Free energy of the three-level solid-on-solid model on the triangular lattice

The infinite triangular lattice has a site at each integer (x,y). Bonds join sites that differ by (1,0), (0,1) or (1,−1). Each site has a height h = 0 to 2, with steps gᵢⱼ = |hᵢ − hⱼ|, and eᵢ is 1 at either wall (h = 0 or 2) and 0 between them. The Boltzmann weight has a factor (3/4)^gᵢⱼ for each bond and 3^eᵢ for each site. Z sums these weights on a box of N sites with free boundaries. Bound p = lim (ln Z)/N, which is −βf per site.

Bounds are rounded outwards (lower ones down, upper ones up). Gaps and percentages come from the printed numbers.

Give the states 0, 1, 2 independent probabilities (2/35, 3/35, 6/7) on every site. By Gibbs–Bogoliubov, p is at least any state's entropy plus its mean log weight, here 0.5063 + 1.0580 ln(3/4) + (32/35) ln 3, so p ≥ 1.2063.

Order the sites by y, then x, and write the weight as a product of one factor W per site, which depends on that site and on a few earlier ones, its shield. Summing over the last site turns its W into a number R(shield), and so on backwards, so each site multiplies Z by between min R and max R. Moving a positive factor from some sites in one W to their translates in another leaves p unchanged, and can make R more even. Site 0 is the origin, and its shield is the first k of 1, 2, … = (−1,0), (1,−1), (0,−1), (2,−1), (3,−1), (−2,0), (4,−1), (−3,0). Shield states are listed up to reflecting the heights.

With nothing moved, only the sites that interact with site 0 matter.
W = (3/4)^(g₀₁ + g₀₂ + g₀₃) · 3^e₀, so R(000) = 3.000 + 0.422 + 0.534 = 3.956, R(001) = R(010) = R(100) = 2.2500 + 0.5625 + 0.7119 ≈ 3.524, R(002) = R(020) = R(022) = 1.688 + 0.422 + 0.949 = 3.059, R(011) = R(101) = R(110) = 1.688 + 0.750 + 0.949 = 3.387, R(012) = R(021) = R(102) = 2×1.2656 + 0.5625 ≈ 3.094, R(111) = 2×1.2656 + 1 ≈ 3.531.
Hence, rounding outwards, 3.058 ≤ e^p ≤ 3.956, and 1.117 ≤ p ≤ 1.376.

At k = 3, move factors from 1,3 to 0,2 and 2,3 to 0,1.
W = (3/4)^(g₀₁ + g₀₂ + g₀₃) · 3^e₀ · (12/13)^(g₀₁ + g₀₂ − g₁₃ − g₂₃), so R(000) = 3.747, R(001) = 2.6406 + 0.5625 + 0.6066 ≈ 3.810, R(002) = 3.769, R(010) = R(100) = 3.419, R(011) = R(101) = 3.246, R(012) = R(102) = 3.411, R(020) = R(022) = 1.688 + 0.422 + 0.949 = 3.059, R(021) = 3.094, R(110) = 3.517, R(111) = 3.157.
Hence, rounding outwards, 3.058 ≤ e^p ≤ 3.810, and 1.117 ≤ p ≤ 1.338.

At k = 4, move factors from 1 to 0; 1,2 to 0,4; 1,3 to 0,2 and 2,3 to 0,1.
W = (3/4)^(g₀₁ + g₀₂ + g₀₃) · 3^e₀ · (19/18)^(e₀ − e₁ − g₀₁ − g₀₂ + g₁₃ + g₂₃) · (15/16)^(g₀₄ − g₁₂). The 41 sums run from R(1110) = 1.1990 + 0.9375 + 1.0538 ≈ 3.190 to R(1000) = 2.533 + 0.563 + 0.632 = 3.728.
Hence, rounding outwards, 3.190 ≤ e^p ≤ 3.729, and 1.160 ≤ p ≤ 1.317.

Next, arbitrary moved factors are optimized for each side separately, the lower one by a local search. The upper bound is then the Markov entropy decomposition, which replaces the entropy per site by that of a site given its shield. Gaps are relative to Δ = p − 1.0639, the gain over uniformly random states, which is 0.179 at the midpoint of the best bounds.
k | shield states | p ≥ | p ≤ | gap/Δ | time
3 | 14 | 1.222 | 1.313 | 51% | 0.1 s
4 | 41 | 1.228 | 1.271 | 24% | 0.2 s
5 | 122 | 1.229 | 1.266 | 21% | 0.3 s
6 | 365 | 1.233 | 1.256 | 13% | 0.6 s
7 | 1,094 | 1.234 | 1.253 | 11% | 3 s
8 | 3,281 | 1.236 | 1.250 | 7.8% | 29 s

Adding (2,−1) at k = 4 divides the gap by 2.1, while adding (3,−1) at k = 5 removes 14% of it. The Bethe approximation, 1.2226, lies 7.5% of Δ below the best lower bound. At k = 6, the upper bound is 1.376 with nothing moved, 1.362 with one-site factors, 1.259 with pairs, 1.257 with triples and 1.256 with four-site factors, as with all factors.

The local distribution that attains the k = 8 upper bound has, uncertified, ⟨gᵢⱼ⟩ = 0.501 and ⟨eᵢ⟩ = 0.886, against 0.353 and 0.914 in the product state. With the weight 3^(eᵢ) changed to w^(eᵢ), the bounds on p are these.
w | product state ≥ | k = 6 ≥ | k = 6 ≤
3/2 | 0.613 | 0.681 | 0.694
2 | 0.844 | 0.890 | 0.912
5/2 | 1.040 | 1.074 | 1.097
3 | 1.206 | 1.233 | 1.256
4 | 1.474 | 1.494 | 1.517
5 | 1.686 | 1.703 | 1.725
8 | 2.140 | 2.153 | 2.173